Deep tunnelling of CD₃ in 1-methylcyclobutene

The CD₃ group of 1-methylcyclobutene (SMILES CC1=CCC1) turns about its C–C bond. In cm⁻¹, on 2π-periodic functions,

H = −3.06 d²/dφ² + V, V = 571(1 − cos 3φ)/2 − 5(1 − cos 6φ)/2.

V was fitted to MP2/def2-TZVP energies along a relaxed scan, and F = 3.06 comes from the reduced moment of inertia; the rounded numbers define H.

The ground state, of energy E₀, has period 2π/3. The lowest level whose state gains a phase exp(2πi/3) over that angle lies higher by δ. Bound δ without subtracting two energies. All claims are about this model, not about experiment.

Bounds on E₀, δ and the integrals M and R are rounded outwards (lower ones down, upper ones up), but the tabulated q± and ψ± to the nearest. Ratios, percentages and bounds on δ come from the printed numbers.

Put θ = 3φ, let ψ be the ground state, and write M = ∫ψ² dθ and R = ∫ψ⁻² dθ over one period. Write the other state as fψ, with f(θ + 2π) = exp(2πi/3)f(θ). Then δ = min 27.54∫ψ²|f′|²/∫ψ²|f|². Over any period f changes by √3|f|, so by Cauchy–Schwarz 3|f|² ≤ R∫ψ²|f′|², and δ ≥ 82.62/(MR). Since 4·5 < 571, V rises all the way from θ = 0 to π, and ψ falls. Now try f = 1 + (exp(2πi/3) − 1)t, with t(θ) = R⁻¹∫₀^θ ψ⁻². It has |f|² = 1 − 3t(1 − t), and ψ²t ≤ θ/R up to π, so ∫ψ²|f|² ≥ M − 3π²/R and δ ≤ 82.62/(MR − 3π²).

A rough E₀ is enough. With c = cos θ, exp(2.1c) has local energy 159.0486 − 227.666c + 126.4514c² ≥ 56.5, which is Barta's lower bound. The state cos^8(θ/2) has ⟨c⟩ = 8/9 and energy 27.54·8²/60 + 571/18 − 5·17/(9·10) ≈ 29.38 + 31.72 − 0.94. So 56.5 ≤ E₀ ≤ 60.2.

Start at the barrier top with ψ = 1, ψ′ = 0, and follow ψ″ = qψ, q = (V − E₀)/27.54, into the well. By Sturm's comparison a larger q makes ψ larger. On 4 steps of 45°, use q₊ = (max V − 56.5)/27.54 or q₋ = (min V − 60.2)/27.54, with values of ψ± at each step's end:

θ | V | q₋ | q₊ | ψ₋ | ψ₊
180° to 135° | 571.0 to 484.9 | 15.42 | 18.68 | 10.9 | 14.9
135° to 90° | 484.9 to 280.5 | 7.999 | 15.55 | 120 | 346
90° to 45° | 280.5 to 81.1 | 0.7597 | 8.134 | 438 | 3860
45° to 0° | 81.1 to 0.0 | −2.186 | 0.8940 | held | 14500

The first entries are cosh(3.927π/4) and cosh(4.322π/4). ψ₋ is held constant from the step on which it would turn down, since the true ψ keeps rising. Integrating exactly, M ≤ 2∫ψ₊² ≤ 1.41×10⁸ and R ≤ 2∫ψ₋⁻² ≤ 0.510, which already proves δ ≥ 1.14×10⁻⁶ cm⁻¹. The table refines the steps, and its starred rows use 59.994 ≤ E₀ ≤ 59.995, from 11 plane waves and a Schur complement.

steps | M | R | δ | upper/lower | time
4 | [433000, 1.41×10⁸] | [0.462, 0.510] | [1.14×10⁻⁶, 0.000414] | 360 | <1 ms
20 | [6260000, 2.14×10⁷] | [0.4637, 0.4683] | [8.24×10⁻⁶, 2.85×10⁻⁵] | 3.5 | 2 ms
100 | [9820000, 1.40×10⁷] | [0.4643, 0.4666] | [1.26×10⁻⁵, 1.82×10⁻⁵] | 1.44 | 8 ms
500 | [1.07×10⁷, 1.28×10⁷] | [0.4645, 0.4664] | [1.38×10⁻⁵, 1.67×10⁻⁵] | 1.21 | 40 ms
2500 | [1.09×10⁷, 1.26×10⁷] | [0.4645, 0.4663] | [1.40×10⁻⁵, 1.64×10⁻⁵] | 1.17 | 200 ms
2500* | [1.1002×10⁷, 1.1100×10⁷] | [0.466150, 0.466172] | [1.596×10⁻⁵, 1.611×10⁻⁵] | 1.0094 | 200 ms
20000* | [1.1044×10⁷, 1.1058×10⁷] | [0.4661596, 0.4661627] | [1.6027×10⁻⁵, 1.6049×10⁻⁵] | 1.0014 | 1.4 s

At 2500 steps the rough E₀ accounts for 94% of ln(upper/lower). In the end E₀ is known to 0.001 cm⁻¹ and δ to 2.2×10⁻⁸, or 0.14% of itself; subtraction would need both levels to 10 digits (uncertified, it gives 1.6038×10⁻⁵). Half a tunnelling period of the CD₃ group in 1-methylcyclobutene is about 1.0×10⁻⁶ s. Mathieu's deep-well formula 165.24·√(2/π)·s^(3/4)·exp(−4√s), with s = 571/27.54 ≈ 20.7335 and the term −5(1 − cos 6φ)/2 ignored, gives 1.58×10⁻⁵, or 0.986 times the lower bound.

Gaps and ratios use the printed bounds unless stated. Intermediate decimals and uncertified values are each rounded from full precision. The final bounds are the row with 20000 steps, and the worked staircase is the first row.